24 particles with the Riesz repulsion 1/r² in a periodic 3D cell

24 identical classical particles lie in a periodic cell of volume 24, which is a 1 : 1 : √2 box. They and their images interact by v(r) = 1/r², in a uniform neutralizing background. Enclose e₀, the least value of the energy per particle e.

Bounds are rounded outwards (lower ones down, upper ones up). Gaps come from the printed bounds.

The edges are 2.57, 2.57, 3.634, and the wave exp(2πik·x) with indices (n₁ n₂ n₃) has k² = q/13.208, where q = 2n₁² + 2n₂² + n₃². Take Ewald's split v = s + w with s = ∫ exp(−τr²) dτ over τ > π, and let a hat denote the Fourier transform. Then e = b + ½ Σ s(r) + ½ Σ m ŵ(k). The first sum is over a particle's partners and images, averaged over particles, and the second over k ≠ 0, with m = |Σ exp(2πik·x)|²/576. The constant is b = [−ŝ(0) − w(0)]/2 = −4.71239. Both sums are nonnegative, so e₀ ≥ −4.713.

A Bravais lattice fits if its reciprocal basis has integer indices with determinant ±24. The best found are:
basis | q | first three r (partners) | ½ Σ s | ½ Σ m ŵ | e, at most
(2 −2 0) (2 0 3) (2 0 −3) | 16, 17, 17 | 1.092 (8), 1.211 (2), 1.285 (4) | 0.09286 | 0.08296 | −4.5365
(1 −2 −2) (1 2 −2) (1 0 4) | 14, 14, 18 | 1.049 (2), 1.113 (8), 1.285 (2) | 0.09868 | 0.09098 | −4.5227
(1 1 3) (2 0 −3) (0 2 −3) | 13, 17, 17 | 1.06 (4), 1.092 (4), 1.211 (2) | 0.10188 | 0.09339 | −4.5171
(1 −2 2) (2 −1 −2) (2 2 0) | 14, 14, 16 | 1.016 (2), 1.092 (4), 1.183 (4) | 0.1024 | 0.0932 | −4.5167
None of 304 numerical descents beats the first.

Following Delsarte and Yudin, move a function g(x) = Σ g_k cos(2πk·x)/24 from the first sum to the second. Both stay nonnegative if g lies below s summed over images and g_k ≥ −ŵ(k), and the bound rises by [g₀ − g(0)]/2. Linear programs find g, and Taylor bounds on boxes prove the inequality. Gaps are relative to the 0.176 between b and the upper bound. Unused waves have g_k = 0, so their ½ Σ m ŵ is dropped, which is listed for the best trial on the same scale. The relaxed (dual) optimum can give an unused wave an impossible m ≤ −0.002, and the first with k² < 5.5 is named.
q up to | waves | lower bound | gap | dropped | violated | seconds
4 | 20 | −4.703 | 95% | 47% | m(1 1 1) = −0.51 | 0.3
9 | 58 | −4.640 | 59% | 47% | m(2 1 0) = −0.30 | 0.4
16 | 128 | −4.6166 | 46% | 28% | m(1 1 4) = −0.11 | 0.6
32 | 370 | −4.5408 | 2.4% | under 0.1% | m(2 0 5) = −0.012 | 1.2
48 | 680 | −4.5379 | 0.80% | under 0.1% | m(0 0 7) = −0.063 | 6.6
64 | 1060 | −4.5377 | 0.68% | under 0.1% | m(1 0 8) = −0.036 | 13
So −4.5377 ≤ e₀ ≤ −4.5365.

Some waves of the best certificate, with m averaged over those related by symmetry (uncertified; 0 means zero within the solvers' tolerance):
indices | number | q | k | ŵ | ŵ + g_k | m, relaxed | m, trial
(0 0 1) | 2 | 1 | 0.275 | 5.60 | 5.71 | 0 | 0
(1 0 0) | 4 | 2 | 0.389 | 2.66 | 2.72 | 0 | 0
(1 0 1) | 8 | 3 | 0.477 | 1.53 | 1.54 | 0 | 0
(2 1 0) | 8 | 10 | 0.870 | 0.105 | 0.0436 | 0 | 0
(1 0 3) | 8 | 11 | 0.913 | 0.0763 | 0.0296 | 0 | 0
(2 1 1) | 16 | 11 | 0.913 | 0.0763 | 0.0211 | 0 | 0
(2 0 2) | 8 | 12 | 0.953 | 0.0556 | 0.0099 | 0 | 0
(1 1 3) | 8 | 13 | 0.992 | 0.0408 | 0.0031 | 0 | 0
(2 1 2) | 16 | 14 | 1.030 | 0.0301 | 0 | 0.053 | 0
(0 0 4) | 2 | 16 | 1.101 | 0.0166 | 0 | 0.077 | 0
(2 2 0) | 4 | 16 | 1.101 | 0.0166 | 0 | 0.66 | 1
(2 0 3) | 8 | 17 | 1.135 | 0.0123 | 0 | 0.69 | 1
(2 2 1) | 8 | 17 | 1.135 | 0.0123 | 0 | 0.046 | 0
(1 0 4) | 8 | 18 | 1.167 | 0.00923 | 0 | 0.086 | 0
(3 0 0) | 4 | 18 | 1.167 | 0.00923 | 0 | 0.0028 | 0
(2 1 3) | 16 | 19 | 1.199 | 0.00692 | 0 | 0.021 | 0
(3 0 1) | 8 | 19 | 1.199 | 0.00692 | 0 | 0.097 | 0
(1 1 4) | 8 | 20 | 1.231 | 0.00520 | 0 | 0.0071 | 0
(2 2 2) | 8 | 20 | 1.231 | 0.00520 | 0 | 0.031 | 0
(3 1 0) | 8 | 20 | 1.231 | 0.00520 | 0 | 0.097 | 0
Over all waves, and from unrounded values, the trial's ½ Σ (ŵ + g_k) m is under 1% of the gap, and its pairs' s − g is the rest.

The infinite fcc crystal has e = −4.5372. That lies within the enclosure, so no frustration is proved.